Pairing of 17 active electrons in shells of a spherical metal cluster: quasi-spin bounds

Above one frozen level, the model keeps four levels (1p, 1d, 2s, 1f) at ε = 0, 1.3, 1.9, 2.9 (in model units), with room for 3, 5, 1, 7 time-reversed pairs. Of the 17 electrons, one in 1f stays unpaired (seniority 1), and its fixed energy 2.9 is left out. With p_j pairs in level j, and S₊ = Σ S_j₊ creating a pair in any state,
H = 2.6 p₂ + 3.8 p₃ + 5.8 p₄ − G S₊S₋, G = 0.5.
Bound the lowest energy E in this sector.

Bounds are rounded outwards (lower ones down, upper ones up), and the terms that go into them to the safe side. Gaps come from the printed numbers, unless stated otherwise.

Blocking leaves Ω = 3, 5, 1, 6 places for 8 pairs. The levels are quasi-spins 3/2, 5/2, 1/2, 3, with S_j₊S_j₋ = p_j(Ω_j − p_j + 1). The Fermi sea p = (3, 5, 0, 0) gives E ≤ 13 − 0.5·(3·1 + 5·1) = 9. The total quasi-spin is ≤ 15/2, so its Casimir gives S₊S₋ ≤ 8·8 = 64 and E ≥ 13 − 0.5·64 = −19. The state φ that attains 64 fills each level to 8/15, and has energy (8/15)·51.6 − 32 ≤ −4.48.

Cauchy–Schwarz. Here the hole ordering S₊S₋ = S₋S₊ + 1 does better. With weights w = 0.19, 0.31, 0.11, 0.39 of sum 1, S₋S₊ ≤ Σ S_j₋S_j₊/w_j, so H ≥ Σ f_j(p_j) − 0.5 with convex f_j:
f₁ = −(0.5/0.19)(p + 1)(3 − p), increments −2.63, 2.63, 7.89
f₂ = 2.6 p − (0.5/0.31)(p + 1)(5 − p), increments −2.24, 0.99, 4.21, 7.44, 10.66
f₃ = 3.8 p − (0.5/0.11)(p + 1)(1 − p), increments 8.35
f₄ = 5.8 p − (0.5/0.39)(p + 1)(6 − p), increments 0.67, 3.24, 5.80, 8.36, 10.93, 13.49
The 8 smallest increments end at 5.80 (next: 7.44) and give p = (2, 3, 0, 3), so E ≥ −7.895 − 5.104 − 4.546 + 2.015 − 0.5 ≥ −16.03.

Pair vibrations (RPA). Close the lowest three levels, with nine pairs and energy 16.8. Let b = S_j₋/√Ω_j above and S_j₊/√Ω_j below. Then b†b is at most the number of excitations and [b, b†] ≤ 1, so Bogoliubov's sum of squares for true bosons, if stable, still bounds H from below. Give the bosons the coupling 0.1, and bound the other 0.4 of G by the Casimir. The modes solve
3/z + 5/(z − 2.6) + 1/(z − 3.8) + 6/(5.8 − z) = 1/0.1.
At z = 4.216 the left side is at most 0.712 + 3.095 + 2.404 + 3.788 < 1/0.1, so this chemical potential is stable, and the roots below that are ≤ 0.265, 3.195 and 4.216. Their shifts from the closed levels give the zero-point energy, and the missing pair counts at the chemical potential, so E ≥ 16.8 − 4.216 − (0.265 − 0) − (3.195 − 2.6) − (4.216 − 3.8) − 0.4·64 ≥ −14.30.

Barta. No off-diagonal element of H is positive, so E is at least the least local energy Hψ/ψ of any ψ > 0. With the amplitude Π x_j^p_j on each placement of the 8 pairs, Hψ/ψ = Σ 2ε_j p_j − G[8 + (Σ p_j/x_j)(Σ (Ω_j − p_j) x_j)]. For x = 1, 0.77, 0.63, 0.5, the five lowest of the 43 fillings p and the highest are
(3, 4, 1, 0): 14.2 − 0.5·(8 + 9.7822·3.77) ≥ −8.24
(3, 5, 0, 0): 13 − 0.5·(8 + 9.494·3.63) ≥ −8.24
(1, 0, 1, 6): 38.6 − 0.5·(8 + 14.588·5.85) ≥ −8.07
(0, 1, 1, 6): 41.2 − 0.5·(8 + 14.887·6.08) ≥ −8.06
(3, 3, 1, 1): 17.4 − 0.5·(8 + 10.484·4.04) ≥ −7.78
(0, 5, 0, 3): 30.4 − 0.5·(8 + 12.494·5.13) ≥ −5.65
So E ≥ −8.24.

Two-level pieces. Write H as a sum of three pieces, each with one step of the spectrum and a share of G, so that E is at least the sum of their minima. With q pairs above level k, a piece is tridiagonal in q, for two quasi-spins that Perron–Frobenius makes maximal.
k | piece | quasi-spins | q | lowest ≥
1 | 2.6 q − 0.175 S₊S₋ | 3/2, 6 | 5 to 8 | 4.023
2 | 1.2 q − 0.125 S₊S₋ | 4, 7/2 | 0 to 7 | −4.289
3 | 2 q − 0.2 S₊S₋ | 9/2, 3 | 0 to 6 | −7.690
Piece 1 has diagonal (5.475, 7.55, 10.325, 13.8) and off-diagonal −0.175·(√126, √168, √120). Shifted by −4.023, its pivots are 1.45, 0.869, 0.385, 0.22 > 0.
Piece 2 has diagonal (−1, −1.425, −1.35, −0.775, 0.3, 1.875, 3.95, 6.525) and off-diagonal −0.125·(√56, √168, √270, √320, √300, √216, √98). Shifted by 4.289, its pivots are 3.29, 2.60, 1.93, 1.33, 0.820, 0.446, 0.668, 8.5 > 0.
Piece 3 has diagonal (−3.2, −3.4, −2.8, −1.4, 0.8, 3.8, 7.6) and off-diagonal −0.2·(√96, √210, √288, √300, √240, √126). Shifted by 7.690, its pivots are 4.49, 3.43, 2.44, 1.58, 0.882, 0.602, 6.9 > 0.
Summing all three, E ≥ −7.96.

The projected BCS state (S₁₊ + 0.72 S₂₊ + 0.61 S₃₊ + 0.46 S₄₊)⁸|blocked⟩/8! has a squared norm of about 9.08, the t⁸ coefficient of (1 + t)³ (1 + 0.5184 t)⁵ (1 + 0.3721 t) (1 + 0.2116 t)⁶. It has ⟨p⟩ ≈ 2.26, 3.02, 0.516, 2.20 and, from unrounded values, Σ 2ε_j⟨p_j⟩ ≤ 22.58378 and ⟨S₊S₋⟩ ≥ 59.15557, so E ≤ 22.58378 − 0.5·59.15557 ≤ −6.9940. Barta's least and greatest local energies Hψ/ψ for a converged ψ > 0 (43 components, 10 ms) give −6.9973 ≤ E ≤ −6.9972, with ⟨p⟩ ≈ 2.26, 3.01, 0.514, 2.21. That upper bound is a gain of 15.9972 on the sea, of which this projected state misses 0.020%.

The column G = 0.5 gives the gap from each lower bound above to −6.9972, as a share of that gain. The other two use their own gains, and retuned, unrounded bounds.
method | G = 0.125 | G = 0.5 | G = 2 | time
Casimir | 1015% | 75% | 14% | <1 ms
Cauchy–Schwarz | 151% | 56% | 39% | 40 ms
bosons | 259% | 46% | 9.3% | 70 ms
Barta | 159% | 7.8% | 0.37% | 20 ms
two-level pieces | 110% | 6.0% | 0.27% | 20 ms